Order of two Bloch levels at X in a simple cubic lattice with space group Pm3̄m

A particle in the infinite continuum has H = −∇² + V, with

V = −C₁
C₁ = cos 2x cos y + cos 2x cos z + cyclic

Lengths are in units of a/2π and energies of (2πħ/a)²/2m, for a cube of side a. Reciprocal vectors G = (h, j, l) have integer entries, and |G|² = h² + j² + l².

At Bloch vector k = (1/2, 0, 0), sector A is even under (x, y, z) → (x, −z, −y) and (x, y, −z), and odd under (−x, y, z). Sector B is even under (−x, y, z), (x, −y, z) and (x, −z, y). Bound their lowest levels, E_A and E_B, and Δ = E_B − E_A. “+ cyclic” adds the two images, under x → y → z → x, of all the terms before it in its sum.

Bounds are rounded outwards (lower ones down, upper ones up), and each term in a sum's upper bound is rounded up. Percentages, and bounds on Δ for this V, come from the printed numbers.

Term by term, V ≥ v = −(1×6) = −6.

Sector A has symmetrized waves of kinetic energy 0.25, 1.25, 2.25, …, of which six are needed.

function | kinetic energy t | mean square
f₁ = sin(x/2) | 0.25 | 1/2
f₂ = sin(3x/2) cos y + sin(3x/2) cos z | 3.25 | 1/2
f₃ = sin(x/2) cos 2y + sin(x/2) cos 2z | 4.25 | 1/2
f₄ = sin(x/2) cos 2y cos z + sin(x/2) cos y cos 2z | 5.25 | 1/4
f₅ = sin(3x/2) cos 2y + sin(3x/2) cos 2z | 6.25 | 1/2
f₆ = sin(5x/2) cos y + sin(5x/2) cos z | 7.25 | 1/2

C₁f₁ = −(1/2) f₂ − (1/2) f₃ + f₄ + (1/2) f₅ + (1/2) f₆
Vf₁ = 0.5 f₂ + 0.5 f₃ − f₄ − 0.5 f₅ − 0.5 f₆

So f₁ has energy θ = 0.25, and squared couplings (after normalization) w₂ = 0.5² = 0.25, w₃ = 0.5² = 0.25, w₄ = 1²/2 = 0.5, w₅ = 0.5² = 0.25 and w₆ = 0.5² = 0.25. W = V − v is nonnegative with mean 6 in f₁, so Cauchy–Schwarz gives W ≥ |Wf₁⟩⟨Wf₁|/⟨f₁, Wf₁⟩ (Aronszajn). This rank-one term lifts the lowest level of −∇² + v from −5.75 to at least E, for any E between that and the next level, −4.75, at which Σ w/(t + v − E) ≤ 6²/(E + 5.75) − 6. At E = −4.76 the left side is 0.25/2.01 + 0.25/3.01 + 0.5/4.01 + 0.25/5.01 + 0.25/6.01 ≤ 0.125 + 0.084 + 0.125 + 0.050 + 0.042 = 0.426 and the right is at least 30.363, so E_A ≥ −4.76. V averages 0.25 in f₄, so f₁ + u f₄ has energy (0.25 − u + 2.75 u²)/(1 + 0.5 u²), and u = 0.19 gives E_A ≤ 0.16.

Sector B starts at t = 0.25, 1.25, 2.25, …, of which six are needed.

function | t | mean square
g₁ = cos(x/2) | 0.25 | 1/2
g₂ = cos(3x/2) cos y + cos(3x/2) cos z | 3.25 | 1/2
g₃ = cos(x/2) cos 2y + cos(x/2) cos 2z | 4.25 | 1/2
g₄ = cos(x/2) cos 2y cos z + cos(x/2) cos y cos 2z | 5.25 | 1/4
g₅ = cos(3x/2) cos 2y + cos(3x/2) cos 2z | 6.25 | 1/2
g₆ = cos(5x/2) cos y + cos(5x/2) cos z | 7.25 | 1/2

C₁g₁ = (1/2) g₂ + (1/2) g₃ + g₄ + (1/2) g₅ + (1/2) g₆
Vg₁ = −0.5 g₂ − 0.5 g₃ − g₄ − 0.5 g₅ − 0.5 g₆

Here θ = 0.25, and w₂ = 0.5² = 0.25, w₃ = 0.5² = 0.25, w₄ = 1²/2 = 0.5, w₅ = 0.5² = 0.25 and w₆ = 0.5² = 0.25. Now W has mean 6, and E = −4.76 lies between −5.75 and −4.75. The sum is 0.25/2.01 + 0.25/3.01 + 0.5/4.01 + 0.25/5.01 + 0.25/6.01 ≤ 0.125 + 0.084 + 0.125 + 0.050 + 0.042 = 0.426, against 6²/0.99 − 6 ≥ 30.363, so E_B ≥ −4.76. V averages −0.25 in g₄, so g₁ + u g₄ has energy (0.25 − u + 2.5 u²)/(1 + 0.5 u²), and u = 0.21 gives E_B ≤ 0.15.

So far −4.92 ≤ Δ ≤ 4.91, which leaves the order open. Now let P project on a sector's n functions of least kinetic energy, listed above or not. Ritz's upper bound ignores the rest. Schur's lower bound keeps the couplings to them, but lowers V to −6 among them. Aronszajn's lowers W = V + 6 ≥ 0 to WP(PWP)⁻¹PW, and also bounds the second level, which Temple's inequality needs.

sector | n | Ritz (upper) | Schur | Aronszajn | Temple | (upper − best lower)/splitting | time
A | 1 | 0.25 | −4.76 | −4.76 | no bound | 1110% | 5 ms
A | 4 | 0.25 | −2.93 | −2.81 | no bound | 678% | 4 ms
A | 10 | 0.02 | −0.16 | −0.15 | −0.37 | 38% | 5 ms
A | 22 | −0.0196 | −0.0244 | −0.0242 | −0.0646 | 1.0% | 6 ms
A | 50 | −0.022310 | −0.022341 | −0.022341 | −0.022980 | 0.0069% | 10 ms
A | 113 | −0.02233298 | −0.02233303 | −0.02233303 | −0.02233470 | 1.1×10⁻⁵% | 24 ms
B | 1 | 0.25 | −4.76 | −4.76 | no bound | 1110% | 4 ms
B | 4 | 0.25 | −2.98 | −2.82 | no bound | 680% | 4 ms
B | 10 | −0.24 | −0.87 | −0.74 | −5.84 | 111% | 4 ms
B | 22 | −0.439 | −0.491 | −0.486 | −1.126 | 10% | 5 ms
B | 50 | −0.47271 | −0.47372 | −0.47367 | −0.50273 | 0.21% | 8 ms
B | 113 | −0.4735360 | −0.4735379 | −0.4735378 | −0.4736407 | 0.00040% | 23 ms

Hence −0.45120482 ≤ Δ ≤ −0.45120297, and B is lower. Among all the levels at this k (uncertified), E_A is band 2 and E_B is band 1.

First-order perturbation theory gives Δ = 0, missing the splitting. Second order gives 0.25 − 0.25/3 − 0.25/4 − 0.5/5 − 0.25/6 − 0.25/7 ≈ −0.073 for A, which is provably too low, by about 11% of |Δ|. For B it gives 0.25 − 0.25/3 − 0.25/4 − 0.5/5 − 0.25/6 − 0.25/7 ≈ −0.073, which is provably too high, by about 89% of |Δ|.

With λV in place of V, second order predicts Δ ≈ 0 at every λ.

λ | certified Δ
−1 | [0.451, 0.452]
0.25 | [−0.00259, −0.00258]
0.5 | [−0.0259, −0.0258]
1 | [−0.452, −0.451]
2 | [−2.88, −2.87]
4 | [−7.49, −7.48]